Ground-state phase diagram of the Ising model on the two-layer bcc(110) film

The infinite two-layer bcc(110) film consists of the integer points (x, y, z) with z = 0 or 1 and x + y + z even, with metric R² = x² + 2y² + 2z². Each site has a spin σ = ±1, and H = Σ J σᵢσⱼ − Σ h σᵢ, counting each pair once, with couplings labelled by symmetry class.

class | R² | example | pairs per site
1 | 3 | (0,0,0) to (1,1,0), Δz = 0 | 2
1′ | 3 | (0,0,0) to (1,0,1), Δz = ±1 | 1
2′ | 4 | (0,0,0) to (2,0,0), Δz = 0 | 1

Bound the ground-state energy per site, E₀, for all real J₁, J₁′, J₂′ and h.

With spatial averages M = ⟨σ⟩ and C = ⟨σᵢσⱼ⟩, the energy per site is E = −hM + 2J₁C₁ + J₁′C₁′ + J₂′C₂′. An inequality that holds in every state of a small cluster can be averaged over all the cluster's symmetry images. That makes it a linear constraint on these moments in any configuration, periodic or not. Below, a, b, c, … are the values on a cluster's sites, in order, and brackets give the classes of their pairs. A star marks the image under reversal of all spins.

On the pair a (0,0,0), b (2,0,0) [in class 2′], L₁ = ⟨(1−a)(1−b)⟩ = 1 − 2M + C₂′ ≥ 0.
On (0,0,0), (1,0,1) [in class 1′], L₂ = ⟨(1−a)(1−b)⟩ = 1 − 2M + C₁′ ≥ 0.
On (0,0,0), (1,1,0) [in class 1], L₃ = ⟨(1−a)(1−b)⟩ = 1 − 2M + C₁ ≥ 0.
On the triangle a (0,0,0), b (2,0,0), c (1,1,0) [ac, bc in class 1; ab in 2′], ⟨(a+b−c)²⟩ = 3 − 4C₁ + 2C₂′ ≥ 1, as the sum is odd, so L₄ = 1 − 2C₁ + C₂′ ≥ 0.
On (0,0,0), (2,0,0), (1,0,1) [ac, bc in 1′; ab in 2′], (a+b−c)² ≥ 1 gives L₅ = 1 − 2C₁′ + C₂′ ≥ 0.
On the sites of L₅, (a+b+c)² ≥ 1 gives L₆ = 1 + 2C₁′ + C₂′ ≥ 0.
On the sites of L₄, (a+b+c)² ≥ 1 gives L₇ = 1 + 2C₁ + C₂′ ≥ 0.

These and their starred images, with the obvious 1 − C₂′ ≥ 0, enclose a polytope with 12 vertices, listed here up to reversal. As E is linear, its least value at a vertex bounds E₀ from below.

vertex | k with Lₖ = 0 | M | C₁ | C₁′ | C₂′ | E
I | 1, 2, 3, 4, 5 | 1 | 1 | 1 | 1 | 2J₁ + J₁′ + J₂′ − h
II | 2, 2*, 4, 6 | 0 | 1 | −1 | 1 | 2J₁ − J₁′ + J₂′
III | 1, 1*, 4, 5, 6, 7 | 0 | 0 | 0 | −1 | −J₂′
IV | 3, 3*, 5, 7 | 0 | −1 | 1 | 1 | J₁′ + J₂′ − 2J₁
V | 2, 2*, 3, 3*, 6, 7 | 0 | −1 | −1 | 1 | J₂′ − 2J₁ − J₁′
VI | 1, 2, 4, 6 | 1/3 | 1/3 | −1/3 | −1/3 | (2J₁ − J₁′ − J₂′ − h)/3
VII | 1, 3, 5, 7 | 1/3 | −1/3 | 1/3 | −1/3 | (J₁′ − 2J₁ − J₂′ − h)/3
VIII | 1, 2, 3, 6, 7 | 1/3 | −1/3 | −1/3 | −1/3 | (−2J₁ − J₁′ − J₂′ − h)/3

Periodic structures realize these:
I: σ = +1 everywhere.
II: σ = −1 only where z ≡ 1 mod 2 (2-site cell).
III: σ = −1 only where x − y ≡ 0, 1 mod 4 (4-site cell).
IV: σ = −1 only where y ≡ 0 mod 2 (4-site cell).
V: σ = −1 only where x ≡ 0 mod 2 (4-site cell).
VI: σ = −1 only where x − y ≡ 0 mod 3 (6-site cell).
VII: σ = −1 only where x − z ≡ 0 mod 3 (6-site cell).
VIII: σ = −1 only where x ≡ 0 mod 3 (6-site cell).

As all 12 are realized, the bound is always exact. A realized vertex is a ground state wherever no adjacent vertex (in brackets) is lower, for example:
VI: 2J₁ + 2J₁′ + 2J₂′ ≥ h (I), 4J₁ + 4J₂′ + h ≥ 2J₁′ (II), J₁′ + h ≥ 2J₁ + 2J₂′ (III), J₁ ≤ 0 (VIII).
VII: 4J₁ + J₁′ + 2J₂′ ≥ h (I), 2J₁ + h ≥ J₁′ + 2J₂′ (III), 2J₁′ + 4J₂′ + h ≥ 4J₁ (IV), J₁′ ≤ 0 (VIII).
VIII: 4J₁ + 2J₁′ + 2J₂′ ≥ h (I), 2J₁ + J₁′ + h ≥ 2J₂′ (III), 4J₂′ + h ≥ 4J₁ + 2J₁′ (V), J₁ ≥ 0 (VI), J₁′ ≥ 0 (VII).

The last table starts from the box in which each moment has its own range, and admits the Lₖ by cluster size. It counts the region's vertices and those that a structure realizes. The searches whose results were kept took under 0.01 s, with candidate clusters and inequalities already listed.

inequalities | vertices | realized | relative volume
none | 16 | 2 | 8.31
up to 2 sites | 9 | 5 | 2.08
up to 3 sites | 12 | 12 | 1.00